A sum of squares for the Ising model in a tilted field on a square pyramid

Each site has a spin ½ with Pauli matrices X, Y, Z, and a string is a product of these. Enclose the lowest eigenvalue E₀ of
  (a) H = −Z₁Z₂ − Z₁Z₄ − Z₁Z₅ − Z₂Z₃ − Z₂Z₅ − Z₃Z₄ − Z₃Z₅ − Z₄Z₅ − 4X₁ − 4X₂ − 4X₃ − 4X₄ − 4X₅ − 2Z₁ − 2Z₂ − 2Z₃ − 2Z₄ − 2Z₅
  (b) H = −Z₁Z₂ − Z₁Z₄ − Z₁Z₅ − Z₂Z₃ − Z₂Z₅ − Z₃Z₄ − Z₃Z₅ − Z₄Z₅ − 2X₁ − 2X₂ − 2X₃ − 2X₄ − 2X₅ − Z₁ − Z₂ − Z₃ − Z₄ − Z₅

Bounds are rounded outwards (lower ones down, upper ones up). Unless stated otherwise, percentages come from the rounded numbers as printed.

(a) Giving each term its own lowest eigenvalue, E₀ ≥ −38. The aim is to write the energy as a constant plus squares A†A, whose means cannot be negative. H is unchanged by the site permutations (1 2 3 4) and (1 3). Average the ground state over the group that these generate, and write ≃ between operators that then have equal means. Then H ≃ −4Z₁Z₂ − 4Z₁Z₅ − 16X₁ − 4X₅ − 8Z₁ − 2Z₅. In A†A, two strings with real coefficients leave a cross term only if they commute, and a relative factor i reverses that. Take
  A₁ = 10 − 2Z₂Z₃ − 2Z₃Z₅ − 8X₃ − 5Z₃ + 2iY₅
    A₁†A₁ = 201 − 40Z₂Z₃ − 40Z₃Z₅ − 160X₃ − 100Z₃ + 8Z₂Z₅ + 20Z₂ + 20Z₅ − 8Z₃X₅ ≃ 201 − 40Z₁Z₂ − 32Z₁Z₅ − 160X₁ − 80Z₁ + 20Z₅ − 8Z₁X₅
  A₂ = 4 − Z₂Z₅ − 5X₅ − 4iY₅
    A₂†A₂ = 58 − 8Z₂Z₅ − 40X₅ + 8Z₂X₅ − 40Z₅ ≃ 58 − 8Z₁Z₅ − 40X₅ + 8Z₁X₅ − 40Z₅
Let W = A₁†A₁ + A₂†A₂, and compare it with the energy term by term:
operator | coefficient in W | in 10H
Z₁Z₂ | −40 | −40
Z₁Z₅ | −32 − 8 = −40 | −40
X₁ | −160 | −160
X₅ | −40 | −40
Z₁ | −80 | −80
Z₅ | 20 − 40 = −20 | −20
Z₁X₅ | −8 + 8 = 0 | 0
1 | 201 + 58 = 259 | 0
So 10H ≃ W − 259. As ⟨W⟩ ≥ 0, E₀ ≥ −259/10 = −25.9.

For an upper bound, take these blocks side by side (unnormalized, with Z = 1 on ↑):
  5|↑⟩ + 2|↓⟩ on site 1, with ⟨X₁⟩ = 20/29, ⟨Z₁⟩ = 21/29
  5|↑⟩ + 2|↓⟩ on site 2, with ⟨X₂⟩ = 20/29, ⟨Z₂⟩ = 21/29
  5|↑⟩ + 2|↓⟩ on site 3, with ⟨X₃⟩ = 20/29, ⟨Z₃⟩ = 21/29
  5|↑⟩ + 2|↓⟩ on site 4, with ⟨X₄⟩ = 20/29, ⟨Z₄⟩ = 21/29
  3|↑⟩ + |↓⟩ on site 5, with ⟨X₅⟩ = 3/5, ⟨Z₅⟩ = 4/5
A term's mean is the product of its parts' means in the blocks. This gives ⟨H⟩ = −(21/29)·(21/29) − (21/29)·(21/29) − (21/29)·(4/5) − (21/29)·(21/29) − (21/29)·(4/5) − (21/29)·(21/29) − (21/29)·(4/5) − (21/29)·(4/5) − 4·(20/29) − 4·(20/29) − 4·(20/29) − 4·(20/29) − 4·(3/5) − 2·(21/29) − 2·(21/29) − 2·(21/29) − 2·(21/29) − 2·(4/5) ≤ −25.2423.

Hence −25.9 ≤ E₀ ≤ −25.2423, a gap of 2.6% of the trial energy's depth below the spectrum's mean (at 0). Numerically (uncertified) E₀ ≈ −25.3365, so the lower bound has 86% of the slack. Of the unrounded lower bound's slack in the ground state, in shares rounded to add up, the squares in turn hold 85%, 15%.

(b) Term by term, E₀ ≥ −23. Average as before. Then H ≃ −4Z₁Z₂ − 4Z₁Z₅ − 8X₁ − 2X₅ − 4Z₁ − Z₅. Take
  A₁ = 3 − 6Z₁ + 2Z₄ + 3iY₁ + iY₅ − iZ₁Y₅
    A₁†A₁ = 60 − 38Z₁ + 12Z₄ − 24Z₁Z₄ − 36X₁ + 6Y₁Y₅ ≃ 60 − 26Z₁ − 24Z₁Z₂ − 36X₁ + 6Y₁Y₅
  A₂ = 10 − 8Z₄Z₅ − 4X₅ − 2Z₅ + 5iY₄Z₅
    A₂†A₂ = 209 − 160Z₄Z₅ − 80X₅ − 40Z₅ + 32Z₄ − 80X₄ − 40Y₄Y₅ ≃ 209 − 160Z₁Z₅ − 80X₅ − 40Z₅ + 32Z₁ − 80X₁ − 40Y₁Y₅
Let W = 20A₁†A₁ + 3A₂†A₂:
operator | in W | in 120H
Z₁Z₂ | 20·(−24) = −480 | −480
Z₁Z₅ | 3·(−160) = −480 | −480
X₁ | 20·(−36) + 3·(−80) = −960 | −960
X₅ | 3·(−80) = −240 | −240
Z₁ | 20·(−26) + 3·32 = −424 | −480
Z₅ | 3·(−40) = −120 | −120
Y₁Y₅ | 20·6 + 3·(−40) = 0 | 0
1 | 20·60 + 3·209 = 1827 | 0
So 120H ≃ W − 1827 − 56Z₁. As ⟨W⟩ ≥ 0 and no string's mean exceeds 1 in size, E₀ ≥ (−1827 − 56)/120 = −1883/120 ≥ −15.6917.

For an upper bound, take these blocks side by side:
  4|↑⟩ + |↓⟩ on site 1, with ⟨X₁⟩ = 8/17, ⟨Z₁⟩ = 15/17
  4|↑⟩ + |↓⟩ on site 2, with ⟨X₂⟩ = 8/17, ⟨Z₂⟩ = 15/17
  4|↑⟩ + |↓⟩ on site 3, with ⟨X₃⟩ = 8/17, ⟨Z₃⟩ = 15/17
  4|↑⟩ + |↓⟩ on site 4, with ⟨X₄⟩ = 8/17, ⟨Z₄⟩ = 15/17
  5|↑⟩ + |↓⟩ on site 5, with ⟨X₅⟩ = 5/13, ⟨Z₅⟩ = 12/13
This gives ⟨H⟩ = −(15/17)·(15/17) − (15/17)·(15/17) − (15/17)·(12/13) − (15/17)·(15/17) − (15/17)·(12/13) − (15/17)·(15/17) − (15/17)·(12/13) − (15/17)·(12/13) − 2·(8/17) − 2·(8/17) − 2·(8/17) − 2·(8/17) − 2·(5/13) − 15/17 − 15/17 − 15/17 − 15/17 − 12/13 ≤ −15.3585.

Hence −15.6917 ≤ E₀ ≤ −15.3585, a gap of 2.2% of the trial energy's depth below the spectrum's mean (at 0). Numerically E₀ ≈ −15.3902, so the lower bound has 90% of the slack. The squares hold 65%, 15%, and the leftover terms 20%.